Lehmann's and Ritz's bounds from two functions for a hindered plane rotor

(a) A plane rotor has H = −d²/dθ² + V with V = (1/10) cos θ − (1/5) cos 2θ − (1/20) cos 3θ, on 2π-periodic functions and in units of its rotational constant. E₀ < E₁ < … are its levels among states even in θ. Enclose E₀ and E₁ with 2 × 2 matrices.
(b) As in (a), with V = (1/10) cos θ − (1/5) cos 2θ − (1/2) cos 3θ.
(c) As in (a), with V = (1/10) cos θ − (1/5) cos 2θ − cos 3θ.

Bounds, including those on roots, are rounded outwards (lower ones down, upper ones up). Percentage gaps come from the rounded numbers as printed.

(a) With c = cos θ ∈ [−1, 1], V = −c³/5 − 2c²/5 + c/4 + 1/5.

Without V, level n is n². Since
  V + 1/4 = −c³/5 − 2c²/5 + c/4 + 9/20 = (c + 1)[(1 − c)(c/5 + 2/5) + 1/20] ≥ 0
min–max gives E₂ ≥ 4 − 1/4 = 15/4.

Put K = H − 15/4, and take χ₁ = 1 and χ₂ = c. Then Kχ₁ = −c³/5 − 2c²/5 + c/4 − 71/20 and Kχ₂ = −c⁴/5 − 2c³/5 + c²/4 − 51c/20. Averaging over the normalized measure, ⟨cⁿ⁺²⟩/⟨cⁿ⟩ = (n + 1)/(n + 2) and odd moments vanish, so ⟨c²⟩ = 1/2, ⟨c⁴⟩ = 3/8, ⟨c⁶⟩ = 5/16 and ⟨c⁸⟩ = 35/128. Then
  A₁₁ = (χ₁, Kχ₁) = ⟨−c³/5 − 2c²/5 + c/4 − 71/20⟩ = −1/5 − 71/20 = −15/4
  A₁₂ = (χ₁, Kχ₂) = ⟨−c⁴/5 − 2c³/5 + c²/4 − 51c/20⟩ = −3/40 + 1/8 = 1/20
  A₂₂ = (χ₂, Kχ₂) = ⟨−c⁵/5 − 2c⁴/5 + c³/4 − 51c²/20⟩ = −3/20 − 51/40 = −57/40
  B₁₁ = (Kχ₁, Kχ₁) = ⟨c⁶/25 + 4c⁵/25 + 3c⁴/50 + 61c³/50 + 1161c²/400 − 71c/40 + 5041/400⟩ = 1/80 + 9/400 + 1161/800 + 5041/400 = 11271/800
  B₁₂ = (Kχ₁, Kχ₂) = ⟨c⁷/25 + 4c⁶/25 + 3c⁵/50 + 51c⁴/50 + 1001c³/400 − 61c²/40 + 3621c/400⟩ = 1/20 + 153/400 − 61/80 = −33/100
  B₂₂ = (Kχ₂, Kχ₂) = ⟨c⁸/25 + 4c⁷/25 + 3c⁶/50 + 41c⁵/50 + 841c⁴/400 − 51c³/40 + 2601c²/400⟩ = 7/640 + 3/160 + 2523/3200 + 2601/800 = 6511/1600
and the overlaps are S = [[1, 0], [0, 1/2]]. A is negative definite, with determinant 4273/800.

Write E = 15/4 − s. Ritz's det(A + sS) = 0 is 400s² − 2640s + 4273 = 0, with roots of at least 3.7555 and 2.8444. Lehmann's det(B + sA) = 0 is 6836800s² − 45188640s + 73246089 = 0, with roots of at most 3.7612 and 2.8485. The latter is Ritz's method for 1/K on the vectors Kχ, and gives lower bounds on E₀ and E₁, since K has no third negative level.

So −0.0112 ≤ E₀ ≤ −0.0055 and 0.9015 ≤ E₁ ≤ 0.9056, gaps of 0.62% and 0.45% of the numerical spacing. The uncertified numerical values are −0.01069 and 0.90412.

(b) With c = cos θ ∈ [−1, 1], V = −2c³ − 2c²/5 + 8c/5 + 1/5.

Without V, level n is n². Since
  V + 3/5 = −2c³ − 2c²/5 + 8c/5 + 4/5 = (1 − c)[2(c + 3/5)² + 2/25] ≥ 0
min–max gives E₂ ≥ 4 − 3/5 = 17/5.

Put K = H − 17/5, and take χ₁ = 1 and χ₂ = c. Then Kχ₁ = −2c³ − 2c²/5 + 8c/5 − 16/5 and Kχ₂ = −2c⁴ − 2c³/5 + 8c²/5 − 11c/5. Averaging over the normalized measure, ⟨cⁿ⁺²⟩/⟨cⁿ⟩ = (n + 1)/(n + 2) and odd moments vanish, so ⟨c²⟩ = 1/2, ⟨c⁴⟩ = 3/8, ⟨c⁶⟩ = 5/16 and ⟨c⁸⟩ = 35/128. Then
  A₁₁ = (χ₁, Kχ₁) = ⟨−2c³ − 2c²/5 + 8c/5 − 16/5⟩ = −1/5 − 16/5 = −17/5
  A₁₂ = (χ₁, Kχ₂) = ⟨−2c⁴ − 2c³/5 + 8c²/5 − 11c/5⟩ = −3/4 + 4/5 = 1/20
  A₂₂ = (χ₂, Kχ₂) = ⟨−2c⁵ − 2c⁴/5 + 8c³/5 − 11c²/5⟩ = −3/20 − 11/10 = −5/4
  B₁₁ = (Kχ₁, Kχ₁) = ⟨4c⁶ + 8c⁵/5 − 156c⁴/25 + 288c³/25 + 128c²/25 − 256c/25 + 256/25⟩ = 5/4 − 117/50 + 64/25 + 256/25 = 1171/100
  B₁₂ = (Kχ₁, Kχ₂) = ⟨4c⁷ + 8c⁶/5 − 156c⁵/25 + 238c⁴/25 + 118c³/25 − 216c²/25 + 176c/25⟩ = 1/2 + 357/100 − 108/25 = −1/4
  B₂₂ = (Kχ₂, Kχ₂) = ⟨4c⁸ + 8c⁷/5 − 156c⁶/25 + 188c⁵/25 + 108c⁴/25 − 176c³/25 + 121c²/25⟩ = 35/32 − 39/20 + 81/50 + 121/50 = 2547/800
and the overlaps are S = [[1, 0], [0, 1/2]]. A is negative definite, with determinant 1699/400.

Write E = 17/5 − s. Ritz's det(A + sS) = 0 is 200s² − 1180s + 1699 = 0, with roots of at least 3.405 and 2.494. Lehmann's det(B + sA) = 0 is 339800s² − 2034980s + 2977537 = 0, with roots of at most 3.446 and 2.544.

So −0.046 ≤ E₀ ≤ −0.005 and 0.856 ≤ E₁ ≤ 0.906, gaps of 4.5% and 5.5% of the numerical spacing. The uncertified numerical values are −0.0226 and 0.8853.

(c) With c = cos θ ∈ [−1, 1], V = −4c³ − 2c²/5 + 31c/10 + 1/5.

Without V, level n is n². Since
  V + 9/8 = −4c³ − 2c²/5 + 31c/10 + 53/40 = (1 − c)[4(c + 11/20)² + 9/100] + 1/40 ≥ 0
min–max gives E₂ ≥ 4 − 9/8 = 23/8.

Put K = H − 23/8, and take χ₁ = 1 and χ₂ = c. Then Kχ₁ = −4c³ − 2c²/5 + 31c/10 − 107/40 and Kχ₂ = −4c⁴ − 2c³/5 + 31c²/10 − 67c/40. Averaging over the normalized measure, ⟨cⁿ⁺²⟩/⟨cⁿ⟩ = (n + 1)/(n + 2) and odd moments vanish, so ⟨c²⟩ = 1/2, ⟨c⁴⟩ = 3/8, ⟨c⁶⟩ = 5/16 and ⟨c⁸⟩ = 35/128. Then
  A₁₁ = (χ₁, Kχ₁) = ⟨−4c³ − 2c²/5 + 31c/10 − 107/40⟩ = −1/5 − 107/40 = −23/8
  A₁₂ = (χ₁, Kχ₂) = ⟨−4c⁴ − 2c³/5 + 31c²/10 − 67c/40⟩ = −3/2 + 31/20 = 1/20
  A₂₂ = (χ₂, Kχ₂) = ⟨−4c⁵ − 2c⁴/5 + 31c³/10 − 67c²/40⟩ = −3/20 − 67/80 = −79/80
  B₁₁ = (Kχ₁, Kχ₁) = ⟨16c⁶ + 16c⁵/5 − 616c⁴/25 + 473c³/25 + 47c²/4 − 3317c/200 + 11449/1600⟩ = 5 − 231/25 + 47/8 + 11449/1600 = 2813/320
  B₁₂ = (Kχ₁, Kχ₂) = ⟨16c⁷ + 16c⁶/5 − 616c⁵/25 + 373c⁴/25 + 227c³/20 − 2697c²/200 + 7169c/1600⟩ = 1 + 1119/200 − 2697/400 = −59/400
  B₂₂ = (Kχ₂, Kχ₂) = ⟨16c⁸ + 16c⁷/5 − 616c⁶/25 + 273c⁵/25 + 219c⁴/20 − 2077c³/200 + 4489c²/1600⟩ = 35/8 − 77/10 + 657/160 + 4489/3200 = 6989/3200
and the overlaps are S = [[1, 0], [0, 1/2]]. A is negative definite, with determinant 9077/3200.

Write E = 23/8 − s. Ritz's det(A + sS) = 0 is 1600s² − 7760s + 9077 = 0, with roots of at least 2.88 and 1.969. Lehmann's det(B + sA) = 0 is 14523200s² − 76519280s + 98188893 = 0, with roots of at most 3.058 and 2.212.

So −0.183 ≤ E₀ ≤ −0.005 and 0.663 ≤ E₁ ≤ 0.906, gaps of 20% and 28% of the numerical spacing. The uncertified numerical values are −0.0624 and 0.8197.